Orientation of ¹³³Cs¹⁰⁷Ag in 3 kV/cm

Treat ¹³³Cs¹⁰⁷Ag as a rigid linear rotor with B = 0.7665 GHz. A static field of 3 kV/cm acts on its dipole of 8.91 D (B3LYP/def2-TZVPPD). The coupling is 0.5034 GHz per D·kV/cm. In units of B, rounded, with constants dropped and nuclear spin ignored,

H = J² − 17.6 cos θ,

where θ is the angle between axis and field. The angular momentum J has projection M = 1 on the field. Bound the lowest energy E in this sector, and its ⟨cos θ⟩. All claims are about this model, not about experiment.

Bounds, including derived ones and the tabulated min U and max U, are rounded outwards (lower ones down, upper ones up). Slacks come from the printed numbers.

Put c = cos θ and write the state's θ dependence as (1 − c²)^(1/2)f(c). Then H takes f to −(1 − c²)f″ + 4cf′ + (2 − 17.6c)f. Dropping the derivatives gives E ≥ −15.60, from c = 1. The field-free state f = 1 has ⟨c⟩ = 0 and ⟨c²⟩ = 0.2, so E ≤ 2.000.

For f = exp(∫W dc) the local energy is

U = 2 − 17.6c + 4cW − (1 − c²)(W′ + W²),

and Barta's inequalities put E between its least and greatest values on [−1, 1]. The least is concave in W, so finding a good polynomial W is a convex problem.

W = 2.4 gives U = −3.76 − 8c + 5.76c², with minimum −6.538 at c = 0.69.

W = 2.846 − 0.513c gives U ≈ −5.58672 − 3.296c + 5.27155c² − 2.92c³ + 0.26317c⁴, with minima −6.2668 at c = 0.54 and −6.2680 at c = 1.

W = 3.0024 − 0.877c + 0.224c² gives U ≈ −6.137406 − 0.77219c + 2.515202c² − 3.529314c³ + 2.064028c⁴ − 0.392896c⁵ + 0.050176c⁶, with minima −6.22224 at c = 0.31 and −6.22261 at c = 0.81.

In the table, Ritz's upper bound uses a polynomial f of one degree more than W. Degree 25 gives E ≤ −6.21520036, which is 8.22 below the field-free state's energy. Slack is the distance from min U up to that bound, relative to 8.22. The moments are those of the dual optimum, an uncertified distribution on the lowest points of U.

degree of W | min U | slack | max U | Ritz | ⟨c⟩ | ⟨c²⟩ | time
0 | −6.54 | 4.0% | 10 | −4.1 | 0.669 | 0.448 | 30 ms
1 | −6.268 | 0.64% | 7 | −5.85 | 0.664 | 0.484 | 50 ms
2 | −6.2227 | 0.091% | 3.2 | −6.180 | 0.664 | 0.489 | 70 ms
3 | −6.2172 | 0.024% | 1.4 | −6.2135 | 0.664 | 0.489 | 100 ms
5 | −6.21536 | 0.0019% | −1.5 | −6.21519962 | 0.664 | 0.490 | 200 ms
7 | −6.215220 | 0.00024% | −3.4 | −6.21520036 | 0.664 | 0.490 | 300 ms
10 | −6.2152017 | 1.6×10⁻⁵% | −5.1 | −6.21520036 | 0.664 | 0.490 | 400 ms

The state of degree 25 has ⟨c⟩ = 0.664 and ⟨c²⟩ = 0.490. Altogether −6.2152017 ≤ E ≤ −6.21520036, or about −4.764 GHz for ¹³³Cs¹⁰⁷Ag. Barta's lower bound is closer than Ritz's upper one at degree 0, 1 and 2. The constant W = 17.6/4 would make U flat, and the bound exact, if the cos²θ coupling were W² ≈ 19.4 in place of 0.

E is concave in the coupling x = 17.6 of cos θ, with slope −⟨cos θ⟩. Lower bounds on either side (each from its own W), with the Ritz bound at x (rounded up), therefore enclose the slope. W of degree 0 gives E ≥ −0.5 at x = 7.6 and E ≥ −13.6 at 27.6, so (−0.5 + 6.2)/10 ≤ ⟨cos θ⟩ ≤ (−6.2 + 13.6)/10, or 0.57 ≤ ⟨cos θ⟩ ≤ 0.74. W of degree 1 gives E ≥ −4.33 at x = 14.6 and E ≥ −8.3 at 20.6, so (−4.33 + 6.21)/3 ≤ ⟨cos θ⟩ ≤ (−6.21 + 8.3)/3, or 0.626 ≤ ⟨cos θ⟩ ≤ 0.697. W of degree 10 gives E ≥ −6.2085641 at x = 17.59 and E ≥ −6.2218404 at 17.61, so (−6.2085641 + 6.2152003)/0.01 ≤ ⟨cos θ⟩ ≤ (−6.2152003 + 6.2218404)/0.01, or 0.66362 ≤ ⟨cos θ⟩ ≤ 0.66401. The mean dipole of ¹³³Cs¹⁰⁷Ag along the field is between 5.9128 and 5.9164 D.

Gaps and ratios use the printed bounds unless stated. Intermediate decimals and uncertified values are each rounded from full precision. The final lower bound is the table's at degree 10.